# Anderson's bound from overlapping clusters, with boundary terms: H₇²⁺ on a triangular lattice with spacing 1.40 Å

H₇²⁺, on the sites (0,1), (0,2), (1,0), (1,1), (2,0), (2,1), (3,0) of a triangular lattice (axes at 60°) with spacing 1.40 Å. We keep all 5 electrons, in 7 atom-centred combinations of ROHF/cc-pVDZ orbitals of the doublet. They are 1 = s(H1), 2 = s(H2), 3 = s(H3), 4 = s(H4), 5 = s(H5), 6 = s(H6), 7 = s(H7). Only the Coulomb integrals (pp|qq) are kept, and the mean field of the others is included in h. Off-diagonal elements of h that are smaller than 40 millihartree are dropped.

H = Σ h_pq E_pq + ½ Σ (pq|rs) (E_pq E_rs − δ_qr E_ps), where E_pq = a†_p↑ a_q↑ + a†_p↓ a_q↓. It is defined by these rounded integrals, in units of 5 millihartree, with h_pq = h_qp and (pq|rs) = (qp|rs) = (rs|pq). Any others are zero.
h11 = −410, h22 = −384, h33 = −427, h44 = −486, h55 = −454, h66 = −426, h77 = −368, h12 = −24, h13 = −26, h14 = −23, h23 = 8, h24 = −26, h34 = −23, h35 = −26, h36 = 8, h45 = −23, h46 = −27, h56 = −21, h57 = −26, h67 = −24
(11|11) = 154, (11|22) = 71, (11|33) = 71, (11|44) = 72, (11|55) = 43, (11|66) = 37, (11|77) = 28, (22|22) = 147, (22|33) = 43, (22|44) = 73, (22|55) = 38, (22|66) = 43, (22|77) = 28, (33|33) = 149, (33|44) = 71, (33|55) = 72, (33|66) = 43, (33|77) = 38, (44|44) = 161, (44|55) = 71, (44|66) = 71, (44|77) = 42, (55|55) = 156, (55|66) = 71, (55|77) = 71, (66|66) = 151, (66|77) = 71, (77|77) = 150

Proved bounds are rounded outwards, and the gaps between them come from the printed numbers. Means, estimates and other approximate numbers below are rounded one at a time, so a list of them can miss its exact total in the last digit, and one that shows as zero may just be small. The bounds and gains that are used to compare choices come from unrounded coefficients, so a proof with rounded ones can differ from them. Choices that are combined are tuned again together, so their gains do not simply add.

The aim is to bound the lowest energy E of 5 electrons from below. If H is a sum of terms H_c on small clusters, and each has the lowest level e_c, then every H_c − e_c is a sum of squares, and E ≥ Σ e_c. Let z1 = E_11 − 1 be the excess of electrons in orbital 1, S1 its spin, T12 = E_12 + E_21 a hop and P12 = (E_12² + E_21²)/2 a pair hop, and so on.

## A trial state

For an upper bound use a Gutzwiller state ψ. Start from the determinant with these molecular orbitals, given as unnormalized combinations of orbitals 1 to 7:
two electrons in each of (19, 16, 13, 20, 4, 1, −3) and (−5, −4, 2, 5, 19, 20, 17)
one up electron in (1, −14, 20, −4, 7, −8, −2)
Expand it in occupations of the original orbitals, and multiply each term by g_p for every doubly occupied p, with g = (0.6, 0.55, 0.6, 0.7, 0.65, 0.6, 0.6).
Summing exactly over its determinants gives ⟨z⟩ ≈ (−0.35, −0.30, −0.17, −0.24, −0.27, −0.24, −0.43) and E ≤ −1760.31.

## Making H short-ranged

Choose a few clusters so that every hop and exchange integral lies in one, preferring those whose couplings are strong and share an orbital: A = {1, 2, 3, 4}, B = {3, 4, 5, 6} and C = {4, 5, 6, 7}. We allow at most three clusters of four orbitals, and stop sooner if an extra one would add little in that respect.
In terms of the z, H has the constant −1787, the linear terms −11 z1 − 14.5 z2 − 14.5 z3 − 5.5 z4 − 10 z5 − 14.5 z6 − 15 z7, and the repulsion ½ Σ J_pq z_p z_q, with J_pq = (pp|qq). The repulsion reaches beyond the clusters, so split it into a part that fits inside them and a long-ranged part W(z) that is a sum of squares when the charges add up to zero. The more is kept inside, the less is lost with W. Tuned numerically for clusters that share each term equally, and rounded, the part inside is
53.1 z1² + 45 z2² + 40.5 z3² + 24.3 z4² + 57.9 z5² + 60.2 z6² + 70.7 z7² + 24 z1 z2 + 13.3 z1 z3 − 6.6 z1 z4 − 13 z2 z3 − 10.4 z2 z4 − 17.1 z3 z4 + 18.5 z3 z5 − 3.4 z3 z6 − 0.7 z4 z5 − 0.4 z4 z6 − 17.3 z4 z7 + 41.4 z5 z6 + 47.9 z5 z7 + 53.2 z6 z7
Exact elimination shows that the rest, W, is nonnegative for charges that add up to zero. So W(z − m) ≥ 0 for m = (−0.4, −0.3, −0.2, −0.2, −0.3, −0.2, −0.4), which is near ⟨z⟩ and has the same sum as z. Dropping that square leaves W(z) − W(z − m), which has at most a constant and terms that are linear in z. Since Σ z = −2, we can also take a tuned chemical potential μ = −154.9 from every linear term and put it in the constant, which matters because the number of electrons in a cluster is not fixed. Then
H ≥ −1566.678 + 51.92 z1 + 45.42 z2 + 28.77 z3 − 6.67 z4 + 64.04 z5 + 67.02 z6 + 86.91 z7 + 53.1 z1² + 45 z2² + 40.5 z3² + 24.3 z4² + 57.9 z5² + 60.2 z6² + 70.7 z7² + 24 z1 z2 + 13.3 z1 z3 − 6.6 z1 z4 − 13 z2 z3 − 10.4 z2 z4 − 17.1 z3 z4 + 18.5 z3 z5 − 3.4 z3 z6 − 0.7 z4 z5 − 0.4 z4 z6 − 17.3 z4 z7 + 41.4 z5 z6 + 47.9 z5 z7 + 53.2 z6 z7 − 24 T12 − 26 T13 − 23 T14 + 8 T23 − 26 T24 − 23 T34 − 26 T35 + 8 T36 − 23 T45 − 27 T46 − 21 T56 − 26 T57 − 24 T67

## Equal shares

Divide each term about equally among the clusters that contain it:
HA = 51.92 z1 + 45.42 z2 + 14.4 z3 − 2.2 z4 + 53.1 z1² + 45 z2² + 20.3 z3² + 8.1 z4² + 24 z1 z2 − 24 T12 + 13.3 z1 z3 − 26 T13 − 6.6 z1 z4 − 23 T14 − 13 z2 z3 + 8 T23 − 10.4 z2 z4 − 26 T24 − 8.6 z3 z4 − 11.5 T34
HB = 14.37 z3 − 2.2 z4 + 32 z5 + 33.5 z6 + 20.2 z3² + 8.1 z4² + 28.9 z5² + 30.1 z6² − 8.5 z3 z4 − 11.5 T34 + 18.5 z3 z5 − 26 T35 − 3.4 z3 z6 + 8 T36 − 0.3 z4 z5 − 11.5 T45 − 0.2 z4 z6 − 13.5 T46 + 20.7 z5 z6 − 10.5 T56
HC = −2.27 z4 + 32.04 z5 + 33.52 z6 + 86.91 z7 + 8.1 z4² + 29 z5² + 30.1 z6² + 70.7 z7² − 0.4 z4 z5 − 11.5 T45 − 0.2 z4 z6 − 13.5 T46 − 17.3 z4 z7 + 20.7 z5 z6 − 10.5 T56 + 47.9 z5 z7 − 26 T57 + 53.2 z6 z7 − 24 T67

| cluster | lowest level, rounded down, with its three best numbers of electrons |
| --- | --- |
| A | −91.28 with 2 (singlet); −93.46 with 3 (doublet); −82.93 with 4 (singlet) |
| B | −57.91 with 2 (singlet); −65.78 with 3 (doublet); −65.77 with 4 (singlet) |
| C | −81.15 with 2 (singlet); −81.19 with 3 (doublet); −70.98 with 4 (singlet) |

So E ≥ −1566.678 − 93.46 − 65.78 − 81.19 = −1807.108.

## Where the clusters disagree

The bound can be low because we dropped a square, or because the separate ground states of the clusters fail to fit together into one state of all the electrons. To fit, they must at least agree about the orbitals that they share. We compare seven types of operator on those orbitals: charges, squared charges, products of charges, hops, spin couplings, pair hops and hops times charges, by which we mean (z_p + z_q) T_pq. Here are the means in those ground states, for up to three operators of each type, on which they differ most.

| operator | in each cluster | in ψ |
| --- | --- | --- |
| z4 | −0.22 in A, −0.23 in B, −0.01 in C | −0.24 |
| z6 | −0.37 in B, −0.32 in C | −0.24 |
| z3² | 0.22 in A, 0.37 in B | 0.27 |
| z4² | 0.42 in A, 0.42 in B, 0.09 in C | 0.43 |
| z6² | 0.39 in B, 0.47 in C | 0.39 |
| z4 z5 | −0.05 in B, −0.03 in C | 0.04 |
| T45 | 1.10 in B, 0.15 in C | 0.50 |
| S4·S5 | −0.16 in B, 0.02 in C | −0.03 |
| P45 | 0.10 in B, 0.00 in C | 0.02 |
| (z4 + z5) T45 | −0.32 in B, 0.10 in C | −0.17 |
| T46 | 1.06 in B, 0.66 in C | 0.47 |
| S4·S6 | −0.12 in B, −0.09 in C | −0.03 |
| (z4 + z6) T46 | −0.56 in B, −0.17 in C | −0.15 |
| z5 z6 | 0.04 in B, −0.06 in C | −0.06 |
| T56 | 0.28 in B, 1.24 in C | 1.13 |
| S5·S6 | −0.01 in B, −0.20 in C | −0.18 |
| P56 | 0.01 in B, 0.13 in C | 0.09 |
| (z5 + z6) T56 | −0.11 in B, −0.46 in C | −0.39 |

Adding x times an operator to one cluster and taking it from another leaves the sum unchanged. To first order it raises the bound by x times the difference of the means, so it should be added where its mean is larger. But that holds only until another level of a cluster becomes its lowest, which can be almost at once, as tuning μ tends to leave two levels nearly tied. So the means are only a guide. Even operators that aren't in H can be moved.

Here is the bound when some types of operator may be moved in the best way, with μ and the split of the repulsion tuned again each time (computed, not proved). With exactly equal shares it is about −1806.95, and all the types together would give about −1788.24. To find which of them matter, add them one at a time, best first. Stop at four, or once all the rest would gain less than 1 millihartree or 8% of the remaining gap to the upper bound. Besides rounding, two things can make a proof fall short of these bounds: its tuning favours small coefficients, and leaves W a safety margin.

Alone: charges, −1804.09; squared charges, −1804.91; products of charges, −1803.16; hops, −1796.80; spin couplings, −1801.60; pair hops, −1802.60; hops times charges, −1804.99. Take the hops.

Adding next: charges, −1792.52; squared charges, −1793.22; products of charges, −1796.48; spin couplings, −1796.43; pair hops, −1796.58; hops times charges, −1793.35. Take the charges.

Adding next: squared charges, −1790.61; products of charges, −1790.76; spin couplings, −1792.14; pair hops, −1792.48; hops times charges, −1791.66. Take the squared charges.

## A second bound

Tuned again for that choice, and rounded, the part inside is
55.5 z1² + 49 z2² + 42.8 z3² + 7.4 z4² + 56.1 z5² + 56.6 z6² + 68.2 z7² + 30.4 z1 z2 + 17.9 z1 z3 − 21.7 z1 z4 − 7.1 z2 z3 − 22.5 z2 z4 − 32.6 z3 z4 + 18.7 z3 z5 − 3.7 z3 z6 − 21.7 z4 z5 − 20.1 z4 z6 − 37.7 z4 z7 + 36 z5 z6 + 43.5 z5 z7 + 47.1 z6 z7
Exact elimination shows that the new W is also nonnegative for charges that add up to zero. With the same m, and μ = −152.4,
H ≥ −1578.308 + 51.16 z1 + 46.64 z2 + 27.7 z3 − 47.1 z4 + 53.46 z5 + 55.02 z6 + 75.79 z7 + 55.5 z1² + 49 z2² + 42.8 z3² + 7.4 z4² + 56.1 z5² + 56.6 z6² + 68.2 z7² + 30.4 z1 z2 + 17.9 z1 z3 − 21.7 z1 z4 − 7.1 z2 z3 − 22.5 z2 z4 − 32.6 z3 z4 + 18.7 z3 z5 − 3.7 z3 z6 − 21.7 z4 z5 − 20.1 z4 z6 − 37.7 z4 z7 + 36 z5 z6 + 43.5 z5 z7 + 47.1 z6 z7 − 24 T12 − 26 T13 − 23 T14 + 8 T23 − 26 T24 − 23 T34 − 26 T35 + 8 T36 − 23 T45 − 27 T46 − 21 T56 − 26 T57 − 24 T67

Letting the hops, charges and squared charges move, and rounding, gives
HA = 51.16 z1 + 46.64 z2 + 8.4 z3 − 16.4 z4 + 55.5 z1² + 49 z2² + 8.4 z3² − 2 z4² + 30.4 z1 z2 − 24 T12 + 17.9 z1 z3 − 26 T13 − 21.7 z1 z4 − 23 T14 − 7.1 z2 z3 + 8 T23 − 22.5 z2 z4 − 26 T24 − 16.3 z3 z4 − 10.6 T34
HB = 19.3 z3 − 9.2 z4 + 29 z5 + 14.7 z6 + 34.4 z3² + 3.9 z4² + 27.5 z5² + 14.1 z6² − 16.3 z3 z4 − 12.4 T34 + 18.7 z3 z5 − 26 T35 − 3.7 z3 z6 + 8 T36 − 10.8 z4 z5 − 4.1 T45 − 10.1 z4 z6 − 9.2 T46 + 18 z5 z6 − 17.8 T56
HC = −21.5 z4 + 24.46 z5 + 40.32 z6 + 75.79 z7 + 5.5 z4² + 28.6 z5² + 42.5 z6² + 68.2 z7² − 10.9 z4 z5 − 18.9 T45 − 10 z4 z6 − 17.8 T46 − 37.7 z4 z7 + 18 z5 z6 − 3.2 T56 + 43.5 z5 z7 − 26 T57 + 47.1 z6 z7 − 24 T67

| cluster | lowest level, rounded down, with its three best numbers of electrons |
| --- | --- |
| A | −91.9 with 2 (singlet); −91.88 with 3 (doublet); −91.88 with 4 (singlet) |
| B | −51.78 with 2 (singlet); −51.81 with 3 (doublet); −51.82 with 4 (singlet) |
| C | −68.76 with 2 (singlet); −68.75 with 3 (doublet); −68.71 with 4 (singlet) |

So E ≥ −1578.308 − 91.9 − 51.82 − 68.76 = −1790.788.

The lower bound is at most 30.48 below the upper bound. Evaluating each nonnegative part in ψ shows where that slack lies.

| part | slack |
| --- | --- |
| the dropped square W(z − m) | 2.85 |
| cluster A, above its lowest level | 6.99 |
| cluster B, above its lowest level | 14.26 |
| cluster C, above its lowest level | 6.37 |
| rounding of the total and of the rows above | 0.01 |

## Result

So, rounding outwards, −1790.79 ≤ E ≤ −1760.31 is proved for this Hamiltonian. The window is 30.48 wide (about 152 millihartree). Diagonalizing in floating point gives E ≈ −1763.22, which isn't part of the proof.